# Decoupling the two spins with squares of Cholesky vectors: 4 electrons in 4 orbitals of carbonyl ylide

Carbonyl ylide (C₂H₄O, SMILES C=[O+][CH2-], with its heavy atoms numbered from the left). Bond lengths in Å: C1–O, O–C3 1.28; C3–H7 1.07. We keep 4 electrons in 4 localized RHF/def2-SVP orbitals, and freeze the other 20. Filled in the mean field: 1 = σ(C3–H7), 2 = p(C1) − p(C3). Empty: 3 = π*(C1–O–C3), 4 = σ*(C3–H7). The exchange integrals (pq|pq) listed below are rounded up, to keep the repulsion positive.

H = Σ h_pq E_pq + ½ Σ (pq|rs) (E_pq E_rs − δ_qr E_ps), where E_pq = a†_p↑ a_q↑ + a†_p↓ a_q↓. It is defined by these rounded integrals, in millihartree, with h_pq = h_qp and (pq|rs) = (qp|rs) = (rs|pq). Any others are zero.
h11 = −2048, h22 = −1252, h33 = −1120, h44 = −1121, h14 = −120, h23 = 248
(11|11) = 712, (11|22) = 328, (11|33) = 333, (11|44) = 647, (22|22) = 374, (22|33) = 383, (22|44) = 323, (33|33) = 447, (33|44) = 333, (44|44) = 643
(12|12) = 23, (13|13) = 18, (14|14) = 152, (23|23) = 134, (24|24) = 14, (34|34) = 13
(11|14) = 12, (11|23) = −134, (22|14) = 61, (33|14) = 68, (44|14) = −1, (44|23) = −129
(12|13) = −20, (12|24) = 14, (12|34) = −14, (13|24) = −13, (13|34) = 13, (14|23) = −38, (24|34) = −13

Proved bounds are rounded outwards, and the gaps between them come from the printed numbers. Means, estimates and other approximate numbers below are rounded one at a time, so a list of them can miss its exact total in the last digit, and one that shows as zero may just be small. The bounds and gains that are used to compare choices come from unrounded coefficients, so a proof with rounded ones can differ from them. Choices that are combined are tuned again together, so their gains do not simply add.

The aim is to bound the lowest energy E of 4 electrons from below. Every level has a state with two electrons of each spin. One spin then has 6 states, against 36 for both together. So the plan is to pay for the repulsion between opposite spins with squares, and to solve what is left for each spin exactly.

## A trial state

H is small enough to diagonalize numerically, so we use the ground state and its energy to choose a short trial state, allowing up to seven configurations and 26 determinants in all. For an upper bound, mix these configurations, where |2200⟩ means a†_1↑ a†_1↓ a†_2↑ a†_2↓ acting on the vacuum, and so on:
φ1 = |2200⟩
φ2 = |2020⟩
φ3 = |0202⟩
φ4 = |↑↓↑↓⟩ − |↑↓↓↑⟩ − |↓↑↑↓⟩ + |↓↑↓↑⟩
φ5 = |0022⟩
The determinant |2200⟩ has the energy −2·2048 − 2·1252 + 712 + 374 + 4·328 − 2·23 = −4248. By the Slater–Condon rules, the lower triangle of ⟨φi|H + 4248|φj⟩ is
φ1: 0
φ2: 134, 367
φ3: 152, 0, 1783
φ4: 102, 20, 20, 3724
φ5: 0, 152, 134, 102, 2162
Take ψ = 100 φ1 − 32 φ2 − 8 φ3 − 2 φ4 + 3 φ5. Then ⟨ψ|H + 4248|ψ⟩ = −650966 and ⟨ψ|ψ⟩ = 11113, so E ≤ −4248 − 650966/11113 ≤ −4306.5.

## The repulsion between the spins

For one spin, let δn1 be the occupation of orbital 1 less its value in φ1, let T12 = a†_1 a_2 + a†_2 a_1, and so on, and let X_pq be δn_p for p = q and T_pq for p < q. Then
H = −1742 + H↑ + H↓ + C, with C = Σ (pq|rs) X_pq↑ X_rs↓.
Here H↑ has all the terms that act only on up electrons, along with the mean field of the down electrons in φ1, and likewise H↓. Eliminate δn4, since the δn add up to zero, and factorize C by Cholesky's method, each time taking the largest remaining diagonal element among the T that excite φ1. With the vectors rounded, and their weights lowered to keep the rest positive,
C = 151 L1↑ L1↓ + 123 L2↑ L2↓ + 17 L3↑ L3↓ + 5 L4↑ L4↓ + C′
L1 = T14 + 0.09 δn1 + 0.41 δn2 + 0.45 δn3 − 0.25 T23
L2 = T23 − 0.01 δn1 + 1.16 δn2 + 1.17 δn3
L3 = T13 − 1.11 T12 − 0.72 T24 + 0.72 T34
L4 = T24 + 0.08 T12 − 0.15 T13 − 0.81 T34
Exact elimination shows that the matrix of C′ is positive too, so C′ is a sum of more such terms.

## The plain squares

The square (L↑ + L↓)² shows that L↑ L↓ ≥ −½ L↑² − ½ L↓². Using this for every term cancels the repulsion within each spin too, and leaves each spin the one-electron operator
F = −1412 − 420.5 δn1 − 120.5 δn2 + 6 δn3 + 408 δn4 + 7 T14 − 3.5 T23
Its lowest eigenvalue, rounded down and checked in exact arithmetic, gives Onsager's bound, E ≥ −1742 − 2·1412.2 = −4566.4, which is about 259.9 below the upper bound. In φ1, each T_ia from a filled to an empty orbital has ⟨T_ia²⟩ = 1, so these squares have the mean Σ (ia|ia) = 18 + 152 + 134 + 14 = 318.

## Squares that nearly vanish

Let A be the anti-Hermitian partner of L, with a†_i a_a − a†_a a_i in place of each such T_ia, and no other terms. Then L + A annihilates φ1. For any w > 0 and any y,
w |L↑ + y A↑ + L↓/4w|² = ½ L↑ L↓ + w |L↑ + y A↑|² + L↓²/16w,
where |B|² = B†B, and the same square with the spins exchanged pays for the other half. The plain square has w = ¼ and y = 0. With y near 1, a larger w lowers φ1 less, but lowers the state that L excites more. Suppose that L has the weight K, and that the state excited by its first T lies Δ above φ1 in F. If nothing else mattered, the best values would be w = √(Δ² + K²)/4K and y = Δ/√(Δ² + K²), and would raise the bound by K + Δ − √(Δ² + K²).

That estimate takes each vector alone, and ignores all other states and terms. The last column is what each really adds to those above it, with every w and y tuned (computed, not proved).

| vector | K | Δ | estimated w | estimated gain | computed gain |
| --- | --- | --- | --- | --- | --- |
| L1 | 151 | 828.5 | 1.4 | 137.4 | 135.5 |
| L2 | 123 | 126.5 | 0.4 | 73.1 | 48.1 |
| L3 | 17 | 426.5 | 6.3 | 16.7 | 21.8 |
| L4 | 5 | 528.5 | 26.4 | 5.0 | 2.0 |

Treat L1, L2, L3 and L4, and keep the plain squares for the rest. Each spin is then left with the matrix F − Σ K (w |L + y A|² + L²/16w − ½ L²). Rounding can spoil the best w and y, so for a proof we tune them three times, with different safety margins, and keep the best rounded set.
Tuning gives (w, y) = (0.69, 0.92) for L1, (w, y) = (0.29, 0.52) for L2, (w, y) = (0.62, 1.17) for L3 and (w, y) = (0.57, 0.75) for L4. With one spin's occupations written in a row, the diagonal elements of its matrix are then about
1100: −1309, 1010: −1299, 0110: −1037, 1001: −921, 0101: −883, 0011: −919
Its lowest eigenvector has a weight of about 1.00 on the mean field, and its lowest eigenvalue is at least −1308.8. So E ≥ −1742 − 2·1308.8 = −4359.6.

The lower bound is at most 53.1 below the upper bound. Evaluating each nonnegative part in ψ shows where that slack lies.

| part | slack |
| --- | --- |
| the squares for L1 | 10.7 |
| the squares for L2 | 11.9 |
| the squares for L3 | 8.1 |
| the squares for L4 | 1.7 |
| the plain squares for the rest of C | 13.8 |
| each spin's matrix, above its lowest eigenvalue | 6.8 |
| rounding of the total and of the rows above | 0.1 |

We also tried measuring each X in the squares from a new centre, found by a numerical search. A proof with the new centres raises the bound by only about 5.8, so keep the simpler one.

## Result

So −4359.6 ≤ E ≤ −4306.5 is proved for this Hamiltonian. The window is 53.1 millihartree wide, against the 58.5 by which the upper bound lies below the mean-field determinant. Diagonalizing in floating point gives E ≈ −4306.9, which isn't part of the proof.

# The same method for 4 electrons in 3 orbitals of the guanidinium ion with its N1–C–N4–H9 dihedral at 0°

The guanidinium ion (CH₆N₃⁺, SMILES NC(N)=[NH2+], with its heavy atoms numbered from the left), with its N1–C–N4–H9 dihedral at 0°. Bond lengths in Å: N1–C, C–N3, C–N4 1.33. We keep 4 electrons in 3 localized RHF/6-31G orbitals, and freeze the other 28. Filled in the mean field: 1 = π(N1–C), 2 = π(C–N3). Empty: 3 = p(N1) − p(C) + p(N3) + p(N4). The exchange integrals (pq|pq) listed below are rounded up, to keep the repulsion positive.

H = Σ h_pq E_pq + ½ Σ (pq|rs) (E_pq E_rs − δ_qr E_ps), where E_pq = a†_p↑ a_q↑ + a†_p↓ a_q↓. It is defined by these rounded integrals, in units of 10 millihartree, with h_pq = h_qp and (pq|rs) = (qp|rs) = (rs|pq). Any others are zero.
h11 = −178, h22 = −178, h33 = −135, h12 = −5, h13 = −2, h23 = −2
(11|11) = 60, (11|22) = 25, (11|33) = 38, (22|22) = 60, (22|33) = 38, (33|33) = 50
(12|12) = 1, (13|13) = 8, (23|23) = 8
(11|12) = −1, (11|13) = 10, (11|23) = −5, (22|12) = −1, (22|13) = −5, (22|23) = 10, (33|12) = 2, (33|13) = −5, (33|23) = −5
(12|13) = −2, (12|23) = −2, (13|23) = 1

The aim is to bound the lowest energy E of 4 electrons from below. Every level has a state with two electrons of each spin. One spin then has 3 states, against 9 for both together.

## A trial state

H is small enough to diagonalize numerically, so we use the ground state and its energy to choose a short trial state, allowing up to seven configurations and 26 determinants in all. For an upper bound, mix these configurations, where |220⟩ means a†_1↑ a†_1↓ a†_2↑ a†_2↓ acting on the vacuum, and so on:
φ1 = |220⟩
φ2 = |202⟩ + |022⟩
The determinant |220⟩ has the energy −2·178 − 2·178 + 60 + 60 + 4·25 − 2·1 = −494. By the Slater–Condon rules, the lower triangle of ⟨φi|H + 494|φj⟩ is
φ1: 0
φ2: 16, 230
Take ψ = 100 φ1 − 7 φ2. Then ⟨ψ|H + 494|ψ⟩ = −11130 and ⟨ψ|ψ⟩ = 10098, so E ≤ −494 − 11130/10098 ≤ −495.10.

## The repulsion between the spins

For one spin, let δn1 be the occupation of orbital 1 less its value in φ1, let T12 = a†_1 a_2 + a†_2 a_1, and so on, and let X_pq be δn_p for p = q and T_pq for p < q. Then
H = −170 + H↑ + H↓ + C, with C = Σ (pq|rs) X_pq↑ X_rs↓.
Eliminate δn3, since the δn add up to zero, and factorize C by Cholesky's method, each time taking the largest remaining diagonal element among the T that excite φ1. With the vectors rounded, and their weights lowered to keep the rest positive,
C = 7.9 L1↑ L1↓ + 7.8 L2↑ L2↓ + C′
L1 = T13 + 1.88 δn1 − 0.25 T12 + 0.13 T23
L2 = T23 − 0.25 δn1 + 1.91 δn2 − 0.22 T12
Exact elimination shows that the matrix of C′ is positive too, so C′ is a sum of more such terms.

## The plain squares

The square (L↑ + L↓)² shows that L↑ L↓ ≥ −½ L↑² − ½ L↓². Using this for every term cancels the repulsion within each spin too, and leaves each spin the one-electron operator
F = −170 − 42.5 δn1 − 42.5 δn2 − 16 δn3 − 8.5 T12 + 6.5 T13 + 6.5 T23
Its lowest eigenvalue, rounded down and checked in exact arithmetic, gives Onsager's bound, E ≥ −170 − 2·172.27 = −514.54, which is about 19.44 below the upper bound. In φ1, each T_ia from a filled to an empty orbital has ⟨T_ia²⟩ = 1, so these squares have the mean Σ (ia|ia) = 8 + 8 = 16.

## Squares that nearly vanish

The last column is what each really adds to those above it, with every w and y tuned (computed, not proved).

| vector | K | Δ | estimated w | estimated gain | computed gain |
| --- | --- | --- | --- | --- | --- |
| L1 | 7.9 | 26.5 | 0.9 | 6.75 | 6.80 |
| L2 | 7.8 | 26.5 | 0.9 | 6.68 | 8.23 |

Treat L1 and L2, and keep the plain squares for the rest.
Tuning gives (w, y) = (0.43, 1.04) for L1 and (w, y) = (0.42, 1.04) for L2. With one spin's occupations written in a row, the diagonal elements of its matrix are then about
110: −164.4, 101: −156.6, 011: −157.0
Its lowest eigenvector has a weight of about 0.98 on the mean field, and its lowest eigenvalue is at least −164.81. So E ≥ −170 − 2·164.81 = −499.62.

The lower bound is at most 4.52 below the upper bound.

| part | slack |
| --- | --- |
| the squares for L1 | 1.66 |
| the squares for L2 | 1.68 |
| the plain squares for the rest of C | 0.25 |
| each spin's matrix, above its lowest eigenvalue | 0.92 |
| rounding of the total and of the rows above | 0.01 |

## Recentring

Each spin can now move away from the mean field without paying for the repulsion between the two spins' displacements. To make it pay, measure each X from a new centre x. Then
C = Σ (pq|rs) [(X↑ − x)_pq (X↓ − x)_rs + x_pq (X↑ + X↓ − x)_rs].
Treat the first term as before, with the same A, and give each spin its own linear term and half of the constant. The best centres are the means of the X in the lowest state, or mixture of states, that results.

In the present eigenvector, the largest means are about 0.02 for δn3, −0.22 for T13 and −0.22 for T23. A numerical search leads to the centres −0.04 for δn1, −0.03 for δn2, 0.07 for δn3, 0.07 for T12, −0.01 for T13 and −0.02 for T23.
Tuning gives (w, y) = (0.53, 0.94) for L1 and (w, y) = (0.52, 0.96) for L2. With one spin's occupations written in a row, the diagonal elements of its matrix are then about
110: −164.2, 101: −157.3, 011: −156.9
Its lowest eigenvector has a weight of about 0.77 on the mean field, and its lowest eigenvalue is at least −164.19. So E ≥ −170 − 2·164.19 = −498.38.

The lower bound is at most 3.28 below the upper bound.

| part | slack |
| --- | --- |
| the squares for L1 | 1.45 |
| the squares for L2 | 1.38 |
| the plain squares for the rest of C | 0.28 |
| each spin's matrix, above its lowest eigenvalue | 0.18 |
| rounding of the total and of the rows above | −0.01 |

## Result

So −498.38 ≤ E ≤ −495.10 is proved for this Hamiltonian. The window is 3.28 wide (about 33 millihartree), against the 1.1 by which the upper bound lies below the mean-field determinant. Diagonalizing in floating point gives E ≈ −495.17, which isn't part of the proof.

# The same method for the π electrons of the guanidinium ion with its N1–C–N4–H9 dihedral at 88°

The guanidinium ion (CH₆N₃⁺, SMILES NC(N)=[NH2+], with its heavy atoms numbered from the left), turned about its C–N4 bond so that the dihedral N1–C–N4–H9 is 88° (from 0°). Bond lengths in Å: N1–C, C–N3 1.33. We keep 4 electrons in 3 localized RHF/6-31G orbitals, and freeze the other 28. Filled in the mean field: 1 = π(N1–C), 2 = π(C–N3). Empty: 3 = π*(N1–C–N3). The exchange integrals (pq|pq) listed below are rounded up, to keep the repulsion positive.

H = Σ h_pq E_pq + ½ Σ (pq|rs) (E_pq E_rs − δ_qr E_ps), where E_pq = a†_p↑ a_q↑ + a†_p↓ a_q↓. It is defined by these rounded integrals, in units of 5 millihartree, with h_pq = h_qp and (pq|rs) = (qp|rs) = (rs|pq). Any others are zero.
h11 = −357, h22 = −357, h33 = −286, h12 = −13
(11|11) = 115, (11|22) = 51, (11|33) = 81, (22|22) = 115, (22|33) = 81, (33|33) = 103
(12|12) = 2, (13|13) = 18, (23|23) = 18
(11|12) = −1, (11|13) = 20, (11|23) = −12, (22|12) = −1, (22|13) = −12, (22|23) = 20, (33|12) = 5, (33|13) = −10, (33|23) = −10
(12|13) = −4, (12|23) = −4, (13|23) = 1

The aim is to bound the lowest energy E of 4 electrons from below. Every level has a state with two electrons of each spin. One spin then has 3 states, against 9 for both together.

## A trial state

H is small enough to diagonalize numerically, so we use the ground state and its energy to choose a short trial state, allowing up to seven configurations and 26 determinants in all. For an upper bound, mix these configurations, where |↑2↓⟩ means a†_1↑ a†_2↑ a†_2↓ a†_3↓ acting on the vacuum, and so on:
φ1 = |220⟩
φ2 = |202⟩ + |022⟩
φ3 = |2↑↓⟩ − |2↓↑⟩ + |↑2↓⟩ − |↓2↑⟩
The determinant |220⟩ has the energy −2·357 − 2·357 + 115 + 115 + 4·51 − 2·2 = −998. By the Slater–Condon rules, the lower triangle of ⟨φi|H + 998|φj⟩ is
φ1: 0
φ2: 36, 440
φ3: 0, −104, 444
Take ψ = 50 φ1 − 4 φ2 − φ3. Then ⟨ψ|H + 998|ψ⟩ = −7748 and ⟨ψ|ψ⟩ = 2536, so E ≤ −998 − 7748/2536 ≤ −1001.05.

## The repulsion between the spins

For one spin, let δn1 be the occupation of orbital 1 less its value in φ1, let T12 = a†_1 a_2 + a†_2 a_1, and so on, and let X_pq be δn_p for p = q and T_pq for p < q. Then
H = −332 + H↑ + H↓ + C, with C = Σ (pq|rs) X_pq↑ X_rs↓.
Eliminate δn3, since the δn add up to zero, and factorize C by Cholesky's method, each time taking the largest remaining diagonal element among the T that excite φ1. With the vectors rounded, and their weights lowered to keep the rest positive,
C = 17.8 L1↑ L1↓ + 17.8 L2↑ L2↓ + C′
L1 = T13 + 1.67 δn1 − 0.11 δn2 − 0.22 T12 + 0.06 T23
L2 = T23 − 0.21 δn1 + 1.68 δn2 − 0.21 T12
Exact elimination shows that the matrix of C′ is positive too, so C′ is a sum of more such terms.

## The plain squares

The square (L↑ + L↓)² shows that L↑ L↓ ≥ −½ L↑² − ½ L↓². Using this for every term cancels the repulsion within each spin too, and leaves each spin the one-electron operator
F = −351 − 92.5 δn1 − 92.5 δn2 − 31.5 δn3 − 16.5 T12 + 13 T13 + 13 T23
Its lowest eigenvalue, rounded down and checked in exact arithmetic, gives Onsager's bound, E ≥ −332 − 2·355.15 = −1042.3, which is about 41.25 below the upper bound. In φ1, each T_ia from a filled to an empty orbital has ⟨T_ia²⟩ = 1, so these squares have the mean Σ (ia|ia) = 18 + 18 = 36.

## Squares that nearly vanish

The last column is what each really adds to those above it, with every w and y tuned (computed, not proved).

| vector | K | Δ | estimated w | estimated gain | computed gain |
| --- | --- | --- | --- | --- | --- |
| L1 | 17.8 | 61 | 0.9 | 15.26 | 15.38 |
| L2 | 17.8 | 61 | 0.9 | 15.26 | 17.62 |

Treat L1 and L2, and keep the plain squares for the rest.
Tuning gives (w, y) = (0.46, 1.03) for L1 and (w, y) = (0.46, 1.02) for L2. With one spin's occupations written in a row, the diagonal elements of its matrix are then about
110: −338.0, 101: −322.0, 011: −322.3
Its lowest eigenvector has a weight of about 0.97 on the mean field, and its lowest eigenvalue is at least −338.71. So E ≥ −332 − 2·338.71 = −1009.42.

The lower bound is at most 8.37 below the upper bound.

| part | slack |
| --- | --- |
| the squares for L1 | 3.29 |
| the squares for L2 | 3.29 |
| the plain squares for the rest of C | 0.45 |
| each spin's matrix, above its lowest eigenvalue | 1.34 |

## Recentring

Each spin can now move away from the mean field without paying for the repulsion between the two spins' displacements. To make it pay, measure each X from a new centre x.

In the present eigenvector, the largest means are about 0.03 for δn3, −0.05 for T13 and −0.34 for T23. A numerical search leads to the centres −0.03 for δn1, −0.03 for δn2, 0.06 for δn3, 0.07 for T12, −0.02 for T13 and −0.02 for T23.
Tuning gives (w, y) = (0.54, 0.95) for L1 and (w, y) = (0.54, 0.95) for L2. With one spin's occupations written in a row, the diagonal elements of its matrix are then about
110: −337.6, 101: −322.7, 011: −322.6
Its lowest eigenvector has a weight of about 0.39 on the mean field, and its lowest eigenvalue is at least −337.68. So E ≥ −332 − 2·337.68 = −1007.36.

The lower bound is at most 6.31 below the upper bound.

| part | slack |
| --- | --- |
| the squares for L1 | 2.68 |
| the squares for L2 | 2.69 |
| the plain squares for the rest of C | 0.46 |
| each spin's matrix, above its lowest eigenvalue | 0.48 |

## Result

So −1007.36 ≤ E ≤ −1001.05 is proved for this Hamiltonian. The window is 6.31 wide (about 32 millihartree), against the 3.05 by which the upper bound lies below the mean-field determinant. Diagonalizing in floating point gives E ≈ −1001.07, which isn't part of the proof.

# The same method for 6 electrons in 5 orbitals of Zn(CH₃)₂ with its Zn–C2 and Zn–C6 bonds stretched to 2.25 Å

Zn(CH₃)₂, bent to 120°, with its Zn–C2 and Zn–C6 bonds stretched from 1.97 to 2.25 Å. Bond lengths in Å: C6–H8 1.10. We keep 6 electrons in 5 localized RHF/def2-SVP orbitals, and freeze the other 42. Filled in the mean field: 1 = σ(C6–H8), 2 = σ(Zn–C6), 3 = σ(Zn–C2). Empty: 4 = σ*(C2–Zn–C6), 5 = σ*(C6–H8). The exchange integrals (pq|pq) listed below are rounded up, to keep the repulsion positive.

H = Σ h_pq E_pq + ½ Σ (pq|rs) (E_pq E_rs − δ_qr E_ps), where E_pq = a†_p↑ a_q↑ + a†_p↓ a_q↓. It is defined by these rounded integrals, in units of 5 millihartree, with h_pq = h_qp and (pq|rs) = (qp|rs) = (rs|pq). Any others are zero.
h11 = −467, h22 = −404, h33 = −321, h44 = −292, h55 = −299, h12 = −29, h14 = −7, h15 = −30, h23 = −2, h24 = −38, h25 = −10, h34 = 9, h45 = −6
(11|11) = 136, (11|22) = 75, (11|33) = 31, (11|44) = 54, (11|55) = 125, (22|22) = 98, (22|33) = 40, (22|44) = 67, (22|55) = 77, (33|33) = 98, (33|44) = 67, (33|55) = 31, (44|44) = 68, (44|55) = 55, (55|55) = 126
(12|12) = 4, (14|14) = 2, (15|15) = 31, (23|23) = 1, (24|24) = 15, (25|25) = 4, (34|34) = 15, (45|45) = 3
(11|12) = 4, (11|14) = 1, (11|15) = −1, (11|23) = −2, (11|24) = 19, (11|25) = 5, (11|34) = −5, (22|12) = 5, (22|14) = 3, (22|15) = 16, (22|23) = −1, (22|24) = 16, (22|25) = 1, (22|34) = −8, (33|12) = 1, (33|14) = 1, (33|15) = 1, (33|23) = −1, (33|24) = −8, (33|25) = 1, (33|34) = 16, (33|45) = 1, (44|12) = 3, (44|14) = 2, (44|15) = 9, (44|23) = −1, (44|24) = 4, (44|25) = 1, (44|34) = 4, (55|12) = 3, (55|15) = −1, (55|23) = −2, (55|24) = 21, (55|25) = 3, (55|34) = −6, (55|45) = −1
(12|14) = 2, (12|15) = 2, (12|24) = 1, (12|25) = 3, (12|45) = 2, (14|15) = 1, (14|25) = 2, (14|45) = 2, (15|23) = −1, (15|24) = 8, (15|25) = −1, (15|34) = −2, (15|45) = −1, (23|24) = −2, (23|34) = −2, (24|34) = −2, (25|45) = 3

The aim is to bound the lowest energy E of 6 electrons from below. Every level has a state with three electrons of each spin. One spin then has 10 states, against 100 for both together.

## A trial state

H is small enough to diagonalize numerically, so we use the ground state and its energy to choose a short trial state, allowing up to seven configurations and 26 determinants in all. For an upper bound, mix these configurations, where |2↑↓20⟩ means a†_1↑ a†_1↓ a†_2↑ a†_3↓ a†_4↑ a†_4↓ acting on the vacuum, and so on:
φ1 = |22200⟩
φ2 = |02202⟩
φ3 = |20220⟩
φ4 = |22020⟩
φ5 = |↑↑2↓↓⟩ − 2|↑↓2↑↓⟩ + |↑↓2↓↑⟩ + |↓↑2↑↓⟩ − 2|↓↑2↓↑⟩ + |↓↓2↑↑⟩
φ6 = |2↑↓20⟩ − |2↓↑20⟩
φ7 = |22↑↓0⟩ − |22↓↑0⟩
The determinant |22200⟩ has the energy −2·467 − 2·404 − 2·321 + 136 + 98 + 98 + 4·75 + 4·31 + 4·40 − 2·4 − 2·1 = −1478. By the Slater–Condon rules, the lower triangle of ⟨φi|H + 1478|φj⟩ is
φ1: 0
φ2: 31, 334
φ3: 15, 0, 194
φ4: 15, 0, 1, 196
φ5: 48, 36, 36, 0, 3210
φ6: 4, 0, −14, −14, 12, 276
φ7: 2, 0, 4, −22, 6, −28, 194
Take ψ = 100 φ1 − 9 φ2 − 7 φ3 − 8 φ4 − φ5 − 2 φ6 − 2 φ7. Then ⟨ψ|H + 1478|ψ⟩ = −58926 and ⟨ψ|ψ⟩ = 10222, so E ≤ −1478 − 58926/10222 ≤ −1483.76.

## The repulsion between the spins

For one spin, let δn1 be the occupation of orbital 1 less its value in φ1, let T12 = a†_1 a_2 + a†_2 a_1, and so on, and let X_pq be δn_p for p = q and T_pq for p < q. Then
H = −624 + H↑ + H↓ + C, with C = Σ (pq|rs) X_pq↑ X_rs↓.
Eliminate δn5, since the δn add up to zero, and factorize C by Cholesky's method, each time taking the largest remaining diagonal element among the T that excite φ1. With the vectors rounded, and their weights lowered to keep the rest positive,
C = 30.7 L1↑ L1↓ + 14.7 L2↑ L2↓ + 12.6 L3↑ L3↓ + 3.9 L4↑ L4↓ + 0.9 L5↑ L5↓ + C′
L1 = T15 + 0.55 δn2 + 0.06 δn3 + 0.32 δn4 + 0.06 T12 + 0.03 T14 − 0.03 T23 + 0.26 T24 − 0.03 T25 − 0.06 T34 − 0.03 T45
L2 = T34 + 0.07 δn1 − 0.07 δn2 + 1.48 δn3 + 0.71 δn4 + 0.01 T12 − 0.01 T15 − 0.14 T23 − 0.1 T24
L3 = T24 − 0.15 δn1 − 0.74 δn2 − 2.14 δn3 − 1.45 δn4 + 0.04 T12 − 0.02 T14 − 0.15 T23 + 0.02 T25 + 0.02 T45
L4 = T25 + 0.51 δn1 − 0.33 δn2 − 0.35 δn3 − 0.34 δn4 + 0.77 T12 + 0.51 T14 − 0.02 T15 − 0.01 T34 + 0.75 T45
L5 = T14 − 0.05 δn1 + 3.11 δn2 + 1.16 δn3 + 2.12 δn4 + 0.44 T12 + 0.12 T15 − 0.01 T23 + 0.01 T24 + 0.05 T25 + 0.08 T34 + 0.57 T45
Exact elimination shows that the matrix of C′ is positive too, so C′ is a sum of more such terms.

## The plain squares

The square (L↑ + L↓)² shows that L↑ L↓ ≥ −½ L↑² − ½ L↓². Using this for every term cancels the repulsion within each spin too, and leaves each spin the one-electron operator
F = −460.5 − 69.5 δn1 − 39 δn2 − 40 δn3 + 32.5 δn4 + 85 δn5 − 13 T12 + 1.5 T14 + 0.5 T15 − 8 T23 + 4.5 T24 + T25 + 6 T34 − 4 T45
Its lowest eigenvalue, rounded down and checked in exact arithmetic, gives Onsager's bound, E ≥ −624 − 2·461.22 = −1546.44, which is about 62.68 below the upper bound. In φ1, each T_ia from a filled to an empty orbital has ⟨T_ia²⟩ = 1, so these squares have the mean Σ (ia|ia) = 2 + 31 + 15 + 4 + 15 = 67.

## Squares that nearly vanish

The last column is what each really adds to those above it, with every w and y tuned (computed, not proved).

| vector | K | Δ | estimated w | estimated gain | computed gain |
| --- | --- | --- | --- | --- | --- |
| L1 | 30.7 | 154.5 | 1.3 | 27.68 | 28.49 |
| L2 | 14.7 | 72.5 | 1.3 | 13.22 | 12.71 |
| L3 | 12.6 | 71.5 | 1.4 | 11.50 | 9.48 |
| L4 | 3.9 | 124 | 8.0 | 3.84 | 4.47 |
| L5 | 0.9 | 102 | 28.3 | 0.90 | 0.59 |

Treat L1, L2, L3, L4 and L5, and keep the plain squares for the rest.
Tuning gives (w, y) = (0.89, 0.92) for L1, (w, y) = (0.64, 1.02) for L2, (w, y) = (0.62, 0.9) for L3, (w, y) = (1.29, 1.08) for L4 and (w, y) = (0.67, 0.94) for L5. With one spin's occupations written in a row, the lowest diagonal elements of its matrix are then about
11100: −433.1, 11010: −412.7, 10110: −414.0, 01110: −379.0, 10101: −362.4, 01101: −386.6, 01011: −369.7, 00111: −383.4
Its lowest eigenvector has a weight of about 0.99 on the mean field, and its lowest eigenvalue is at least −433.4. So E ≥ −624 − 2·433.4 = −1490.8.

The lower bound is at most 7.04 below the upper bound.

| part | slack |
| --- | --- |
| the squares for L1 | 0.80 |
| the squares for L2 | 1.32 |
| the squares for L3 | 1.45 |
| the squares for L4 | 0.61 |
| the squares for L5 | 0.20 |
| the plain squares for the rest of C | 1.22 |
| each spin's matrix, above its lowest eigenvalue | 1.44 |

We also tried measuring each X in the squares from a new centre, found by a numerical search. A proof with the new centres raises the bound by only about 0.44, so keep the simpler one.

## Result

So −1490.80 ≤ E ≤ −1483.76 is proved for this Hamiltonian. The window is 7.04 wide (about 35 millihartree), against the 5.76 by which the upper bound lies below the mean-field determinant. Diagonalizing in floating point gives E ≈ −1484.08, which isn't part of the proof.